Bounds from concavity in the Kondo–Hubbard model on the stub chain at n = 2/3

Spin-½ electrons move on an infinite one-dimensional lattice with sites A, B and C in each cell. Each site i also has a localized spin ½, labelled i′. Each cell's bonds, with the far end's cell offset in brackets, are of two types:
  α (backbone): A–B, B–A(1), with t = 1
  β (stubs): A–C, with t = 0.7
Coordination numbers are 3 for A, 2 for B, and 1 for C.

  H = −Σ_bonds t T_ij + Σ_sites [U d_i + J_K S_i·S_i′],

with T_ij = Σ_σ (c†_iσ c_jσ + h.c.), n_i = n_i↑ + n_i↓, d_i = n_i↑ n_i↓ and S_i the spin at i. Here U = 3 and J_K = −2. There are n = 2/3 electrons per site, or 2 per cell, and e is the ground-state energy per site. What do energy bounds at other values of U prove about w = ⟨∂H/∂U⟩ per site, in any ground state at U = 3?

Bounds on e and w are rounded outwards (lower ones down, upper ones up). Gaps come from the printed numbers.

Here w = (1/3)⟨d_i on A⟩ + (1/3)⟨d_i on B⟩ + (1/3)⟨d_i on C⟩, averaged over equivalent terms. The ground state at U = 3 is a trial state at any other U, so e(U) ≤ e(3) + (U − 3)w. A lower bound at a larger U therefore limits w from below, and one at a smaller U from above.

Lower bounds come from Anderson's argument. In a symmetry-averaged state equivalent terms have equal means, so one cell of H − μ Σ n_i has the same mean as any cluster operator h with the same total coefficient for each type of term. That mean is at least the lowest level of h over all particle numbers. The coefficients are optimized on the sites A0 B0 C0, and then on A0 B0 A1 B1 C1, there with T_ij and S_i·S_j allowed on further pairs, in 9 s a point. Sites are named by position, so B1 is site B of cell 1. Upper bounds are from matrix-product states of bond dimension up to 56. The gap between the two is given relative to the energy that the upper bound gains over uncorrelated sites, filled at random so as to minimize just the on-site terms.

At U = 3, with sites numbered from 1 as listed, the coefficients on three sites, at μ = −0.16, round to
  h = −2 T_12 − 0.7 T_13 − 2 S_1·S_1′ − 2 S_2·S_2′ − 2 S_3·S_3′ + 3 d_1 + 3 d_2 + 3 d_3 + 0.16 n_1 + 0.16 n_2 + 0.16 n_3.
With 0, 1, 2, … electrons the lowest levels are about 0.00, −2.46, −3.318, −3.314, 0.002, 4.18, 9.96. The proved minimum gives e ≥ [−3.3182 − 0.16 × 2]/3 ≥ −1.213.

At U = 6, the coefficients on three sites, at μ = 0, round to
  h = −2 T_12 − 0.7 T_13 − 2 S_1·S_1′ − 2 S_2·S_2′ − 2 S_3·S_3′ + 6 d_1 + 6 d_2 + 6 d_3.
The levels are about 0.00, −2.62, −3.358, −3.12, 2.64, 9.38, 18.00. The proved minimum gives e ≥ −3.3584/3 ≥ −1.120.

The table's other lower bounds, including all those on 5 sites, come from separate certificates that are not shown. Unless stated otherwise, what follows uses the better lower bound in each row.
U | lower bound, 3 sites | lower bound, 5 sites | upper bound | uncorrelated sites | gap
0 | −1.499 | −1.165 | – | – | –
0.75 | −1.406 | −1.095 | – | – | –
1.5 | −1.327 | −1.045 | −0.997 | −0.333 | 7.2%
2.25 | −1.263 | −1.009 | – | – | –
3 | −1.213 | −0.982 | −0.935 | −0.333 | 7.8%
4.5 | −1.153 | −0.947 | – | – | –
6 | −1.120 | −0.926 | −0.878 | −0.333 | 8.8%
9 | −1.087 | −0.901 | – | – | –
12 | −1.071 | −0.888 | – | – | –

The chords from U = 3 are:
  to 0: w ≤ (−0.935 + 1.165)/3 ≤ 0.077
  to 0.75: w ≤ (−0.935 + 1.095)/2.25 ≤ 0.072
  to 1.5: w ≤ (−0.935 + 1.045)/1.5 ≤ 0.074
  to 2.25: w ≤ (−0.935 + 1.009)/0.75 ≤ 0.099
  to 4.5: w ≥ (−0.947 + 0.935)/1.5 ≥ −0.008
  to 6: w ≥ (−0.926 + 0.935)/3 ≥ 0.003
  to 9: w ≥ (−0.901 + 0.935)/6 ≥ 0.005
  to 12: w ≥ (−0.888 + 0.935)/9 ≥ 0.005
So 0.005 ≤ w ≤ 0.072, from U = 9 and 0.75. The trial state has 0.030 (uncertified). With three sites the range is −0.016 to 0.188. The short chord to 4.5 is not the best, and over so small a step the gap 0.047 amounts to 0.031 in w.

At U = 1.5 the best chords go to 4.5 and 0: w ≥ (−0.947 + 0.997)/3 ≥ 0.016 and w ≤ (−0.997 + 1.165)/1.5 ≤ 0.112, against 0.056 in the trial state.
At U = 6 the best chords go to 12 and 3: w ≥ (−0.888 + 0.878)/6 ≥ −0.002 and w ≤ (−0.878 + 0.982)/3 ≤ 0.035, against 0.011 in the trial state.
These two ranges overlap, so they do not prove that w changes at all. Concavity also fills in the table: e(3.75) is at least the average of −0.982 and −0.947, so at least −0.965, and at most −0.935 + 0.75 × (0.072) ≤ −0.881.